Ground-state bootstrap of an anharmonic well in a magnetic field

A spinless particle of unit mass and charge moves in ℝ², with ħ = 1, in a uniform field B = 2 across the plane. H = ½(p − A)² + V, with A = ½B(−y, x) and
  V = (x² − 1)² − 0.5x + 2y² + 2x²y².
Bound the ground energy E₀ on both sides.

Bounds, including those on V and trial energies, are rounded outwards (lower ones down, upper ones up). Widths, growth factors and percentages come from the printed numbers, and keep two significant digits.

Expanded,
  H = 0.5p_x² + 0.5p_y² − xp_y + yp_x + x⁴ + 2x²y² − 1.5x² + 2.5y² − 0.5x + 1.
Means are averaged over the symmetry y → −y with complex conjugation. The equations of motion are
  i[H, x] = p_x + y
  i[H, y] = p_y − x
  i[H, p_x] = p_y − 4x³ − 4xy² + 3x + 0.5
  i[H, p_y] = −p_x − 4x²y − 5y
and stationarity gives
  O = y: ⟨p_y⟩ − ⟨x⟩ = 0
  O = p_x: ⟨p_y⟩ − 4⟨x³⟩ − 4⟨xy²⟩ + 3⟨x⟩ + 0.5 = 0
  O = xy: ⟨xp_y⟩ + ⟨yp_x⟩ − ⟨x²⟩ + ⟨y²⟩ = 0
  O = xp_x: ⟨p_x²⟩ + ⟨xp_y⟩ + ⟨yp_x⟩ − 4⟨x⁴⟩ − 4⟨x²y²⟩ + 3⟨x²⟩ + 0.5⟨x⟩ = 0
  O = yp_y: ⟨p_y²⟩ − ⟨xp_y⟩ − ⟨yp_x⟩ − 4⟨x²y²⟩ − 5⟨y²⟩ = 0
No operator lowers the ground energy, so ⟨O†[H, O]⟩ ≥ 0:
  O = x − iy: −⟨xp_y⟩ + ⟨yp_x⟩ + ⟨x²⟩ + ⟨y²⟩ + 1 ≥ 0
  O = p_x + ip_y: −⟨p_x²⟩ − ⟨p_y²⟩ + 4⟨x³p_y⟩ − 4⟨x²yp_x⟩ + 4⟨xy²p_y⟩ − 3⟨xp_y⟩ − 5⟨yp_x⟩ − 0.5⟨p_y⟩ + 8⟨x²⟩ + 2⟨y²⟩ + 1 ≥ 0
  O = p_x − ip_y: ⟨p_x²⟩ + ⟨p_y²⟩ − 4⟨x³p_y⟩ + 4⟨x²yp_x⟩ − 4⟨xy²p_y⟩ + 3⟨xp_y⟩ + 5⟨yp_x⟩ + 0.5⟨p_y⟩ + 8⟨x²⟩ + 2⟨y²⟩ + 1 ≥ 0
  O = p_x − ix: −⟨p_x²⟩ + ⟨xp_y⟩ − ⟨yp_x⟩ − 4⟨x⁴⟩ − 4⟨x²y²⟩ + 9⟨x²⟩ + 2⟨y²⟩ + 0.5⟨x⟩ − 1 ≥ 0
  O = p_y − iy: −⟨p_y²⟩ + ⟨xp_y⟩ − ⟨yp_x⟩ − 4⟨x²y²⟩ + 2⟨x²⟩ − 5⟨y²⟩ + 3 ≥ 0
Products of x and p are Weyl-ordered.

The lowest Landau level and V ≥ −0.515, which a sum of squares proves, give E₀ ≥ 0.485. With mixed moments, H equals 1.4 + v†Gv, where the positive pivots of G's Gaussian elimination show that it is a sum of squares:
  v = (p_y, ip_x, ixy, x², iy, x, 1), G = [0.5, −0.32, −0.046, 0, −1.08, −0.5, 0; −0.32, 0.5, 0, 0.223, 0.5, 0.439, −0.237; −0.046, 0, 2, −0.023, 0, 0.034, 0.024; 0, 0.223, −0.023, 1, −0.144, 0, −1.03; −1.08, 0.5, 0, −0.144, 2.5, 1, 0.153; −0.5, 0.439, 0.034, 0, 1, 0.56, −0.004; 0, −0.237, 0.024, −1.03, 0.153, −0.004, 1.119], pivots ≈ 0.50, 0.30, 2.0, 0.83, 0.036, 0.0021, 0.058
So E₀ ≥ 1.4.

By themselves, squares O†O with O above weight 2 add nothing, since their leading terms can't cancel. They count in the rows that impose both ⟨O†O⟩ ≥ 0 and ⟨O†[H, O]⟩ ≥ 0. The weights are 1 for x and y and 2 for each momentum. The table has the least and greatest ⟨H⟩ that the constraints allow, for all O up to a weight, from exactly checked semidefinite duals. The width between them is relative to E₀ − min V ≈ 2.74.

constraints | free moments | lower | upper | width | seconds
squares only | 16 | 1.46 | none | — | 0.05
both, weight 2 | 13 | 1.46 | 2.88 | 0.52 | 0.08
both, weight 3 | 27 | 2.209 | 2.37 | 0.059 | 0.2
both, weight 4 | 43 | 2.22587 | 2.2275 | 5.9×10⁻⁴ | 1
both, weight 5 | 70 | 2.22600558 | 2.2260084 | 1.0×10⁻⁶ | 4

A trial state with 46 oscillator states a mode gives E₀ ≤ 2.22600597. With constraints left out at weight 4, each bound's distance from the opposite end of the best interval, [2.22600558, 2.22600597], grows by the factor in brackets:

restriction | lower | upper
momenta appear in no product | 2.173 (×390) | 2.75 (×350)
no product of two momenta | 2.22506 (×7.0) | 2.249 (×15)
no O above weight 2 mixes variables | 2.214 (×88) | 2.299 (×49)
⟨O†[H, O]⟩ ≥ 0 only to weight 3, stationarity kept | 2.2169 (×67) | 2.37 (×96)
⟨O†O⟩ only to weight 3 | 2.2245 (×11) | 2.278 (×35)

With ⟨H⟩ at most the trial state's energy, the constraints bound other means, beside uncertified values.

mean of | certified at weight 4 | an optimum with squares only
L = xp_y − yp_x | [0.3139, 0.3158] | 0.58
x² + y² | [0.7753, 0.7766] | 1.22
x | [0.5045, 0.5075] | 0.055
x² − y² | [0.4175, 0.4188] | 0.84
(x² + y²)² | [1.0350, 1.0373] | not fixed

The trial states (x + iy)ᵐ exp(−(x² + y²)/4v) have energies
  m = 0: 0.25/v + 1 + v + 5v² ≤ 2.560 at v = 0.26
  m = 1: 0.5/v + 2v + 15v² ≤ 3.428 at v = 0.24
At B = 0, weight 4 and a trial state put the ground energy in [1.97857, 1.97883], so the diamagnetic shift is in [0.247175, 0.247436]. Keeping the zero-field state adds B²⟨x² + y²⟩/8 ≈ 0.392, which is 58% above the shift's upper bound. In other fields, at weight 4:

B | E₀ | ⟨xp_y − yp_x⟩
1 | [2.0437, 2.0480] | [0.1333, 0.1374]
3 | [2.49327, 2.49409] | [0.5822, 0.5849]
4 | [2.81463, 2.81539] | [0.9507, 0.9539]